Completing the square for an octic potential in three dimensions

(a) A particle in three dimensions has H = −∇² + V with V = 2r⁸ (ħ²/2m = 1). E₀ is its lowest energy. Bound E₀ from below by factorizing H, and from above by a trial state.
(b) E₀ is its lowest energy with angular momentum ℓ = 1. The rest is as in (a).
(c) E₀ is its lowest energy with angular momentum ℓ = 3. The rest is as in (a).

Bounds are rounded outwards (lower ones down, upper ones up). Gaps, and the percentages by which bounds miss, come from the rounded numbers as printed.

(a) The ground state has no node, so work among radial states. Here ∇²ψ = ψ″ + 2ψ′/r, with weight r².

For real W(r), integrating ‖ψ′ + Wψ‖² by parts gives H = A†A + U, with A = d/dr + W and U = V + div W − W², where div W = W′ + 2W/r (it is enough to treat ψ that vanish near r = 0). As A†A ≥ 0, E₀ ≥ inf U, and a number lies under U if the difference can be written with no negative term.

With W = ar, U = 2r⁸ − a²r² + 3a, and inf U is largest near a = 1.93. For W = 2r,
  div W = 6 and W² = 4r²
  U = 2r⁸ − 4r² + 6
  U − 18/5 = 2r⁸ − 4r² + 12/5 = 2(r⁴ − 5/8)² + (5/2)(r² − 4/5)² + 3/160 ≥ 0
so E₀ ≥ 18/5 = 3.6.

Upper bound. The mean energy of any trial state is at least E₀. The state ψ = e^(−ar²/2) has ⟨rⁿ⁺²⟩/⟨rⁿ⟩ = (n + 3)/(2a), and kinetic energy 3a/2. So ⟨H⟩ = 3a/2 + 945/(8a⁴), which has a minimum near a = 3.16, and a = 3 gives E₀ ≤ 9/2 + 35/24 = 143/24 < 5.96.

A more flexible state does better. Take ψ = (1 + 3r²/2)φ with φ = e^(−9r²/4), so that ψ′/φ = −27r³/4 − 3r/2. Averaging over the normalized φ², ⟨rⁿ⁺²⟩/⟨rⁿ⟩ = (n + 3)/9, so ⟨r²⟩ = 1/3, ⟨r⁴⟩ = 5/27, ⟨r⁶⟩ = 35/243, ⟨r⁸⟩ = 35/243, ⟨r¹⁰⟩ = 385/2187 and ⟨r¹²⟩ = 5005/19683. Then
  norm = ⟨9r⁴/4 + 3r² + 1⟩ = 5/12 + 1 + 1 = 29/12
  kinetic = ⟨729r⁶/16 + 81r⁴/4 + 9r²/4⟩ = 105/16 + 15/4 + 3/4 = 177/16
  potential = ⟨9r¹²/2 + 6r¹⁰ + 2r⁸⟩ = 5005/4374 + 770/729 + 70/243 = 10885/4374
and E₀ ≤ (177/16 + 10885/4374)/(29/12) = 16351/2916 < 5.61.

So 3.60 ≤ E₀ ≤ 5.61, a gap of 37% of the zero-point energy. Numerically (uncertified) E₀ ≈ 5.463. On the same scale the lower bound misses it by 34%, and the upper bounds 5.96 and 5.61 by 9.1% and 2.7%. In the numerical state, ⟨A†A⟩ makes up 30% of E₀ − 18/5 and ⟨U − 18/5⟩ the other 70%.

(b) Writing ψ = rYf(r), with Y a spherical harmonic, makes f a radial function in 5 dimensions, with ∇²f = f″ + 4f′/r and weight r⁴.

For real W(r), integrating ‖f′ + Wf‖² by parts gives H = A†A + U, with A = d/dr + W and U = V + div W − W², where div W = W′ + 4W/r (it is enough to treat f that vanish near r = 0).

With W = ar, U = 2r⁸ − a²r² + 5a, and inf U is largest near a = 2.63. For W = 3r,
  div W = 15 and W² = 9r²
  U = 2r⁸ − 9r² + 15
  U − 63/8 = 2r⁸ − 9r² + 57/8 = (r² − 1)²(2r⁴ + 4r² + 4) + 2(r² − 5/4)² ≥ 0
so E₀ ≥ 63/8 > 7.87.

Upper bound. The state f = e^(−ar²/2) has ⟨rⁿ⁺²⟩/⟨rⁿ⟩ = (n + 5)/(2a), and kinetic energy 5a/2. So ⟨H⟩ = 5a/2 + 3465/(8a⁴), which has a minimum near a = 3.70, and a = 4 gives E₀ ≤ 10 + 3465/2048 = 23945/2048 < 11.70.

A more flexible state does better. Take f = (1 + 2r²)φ with φ = e^(−5r²/2), so that f′/φ = −10r³ − r. Averaging over the normalized φ², ⟨rⁿ⁺²⟩/⟨rⁿ⟩ = (n + 5)/10, so ⟨r²⟩ = 1/2, ⟨r⁴⟩ = 7/20, ⟨r⁶⟩ = 63/200, ⟨r⁸⟩ = 693/2000, ⟨r¹⁰⟩ = 9009/20000 and ⟨r¹²⟩ = 27027/40000. Then
  norm = ⟨4r⁴ + 4r² + 1⟩ = 7/5 + 2 + 1 = 22/5
  kinetic = ⟨100r⁶ + 20r⁴ + r²⟩ = 63/2 + 7 + 1/2 = 39
  potential = ⟨8r¹² + 8r¹⁰ + 2r⁸⟩ = 27027/5000 + 9009/2500 + 693/1000 = 4851/500
and E₀ ≤ (39 + 4851/500)/(22/5) = 24351/2200 < 11.07.

So 7.87 ≤ E₀ ≤ 11.07, a gap of 29% of the height above the bottom of the well. Numerically (uncertified) E₀ ≈ 10.866. On the same scale the lower bound misses it by 28%, and the upper bounds 11.70 and 11.07 by 7.7% and 1.9%. In the numerical state, ⟨A†A⟩ makes up 16% of E₀ − 63/8 and ⟨U − 63/8⟩ the other 84%.

(c) Writing ψ = r³Yf(r), with Y a spherical harmonic, makes f a radial function in 9 dimensions, with ∇²f = f″ + 8f′/r and weight r⁸.

For real W(r), integrating ‖f′ + Wf‖² by parts gives H = A†A + U, with A = d/dr + W and U = V + div W − W², where div W = W′ + 8W/r (it is enough to treat f that vanish near r = 0).

With W = ar, U = 2r⁸ − a²r² + 9a, and inf U is largest near a = 3.74. For W = 4r,
  div W = 36 and W² = 16r²
  U = 2r⁸ − 16r² + 36
  U − 167/8 = 2r⁸ − 16r² + 121/8 = 2(r⁴ − 8/5)² + (32/5)(r² − 5/4)² + 1/200 ≥ 0
so E₀ ≥ 167/8 > 20.8.

Upper bound. The state f = e^(−ar²/2) has ⟨rⁿ⁺²⟩/⟨rⁿ⟩ = (n + 9)/(2a), and kinetic energy 9a/2. So ⟨H⟩ = 9a/2 + 19305/(8a⁴), which has a minimum near a = 4.64, and a = 5 gives E₀ ≤ 45/2 + 3861/1000 = 26361/1000 < 26.4.

So 20.8 ≤ E₀ ≤ 26.4, a gap of 22% of the height above the bottom of the well. Numerically (uncertified) E₀ ≈ 25.01. On the same scale the lower bound misses it by 17%, and the upper by 5.6%. In the numerical state, ⟨A†A⟩ makes up 18% of E₀ − 167/8 and ⟨U − 167/8⟩ the other 82%.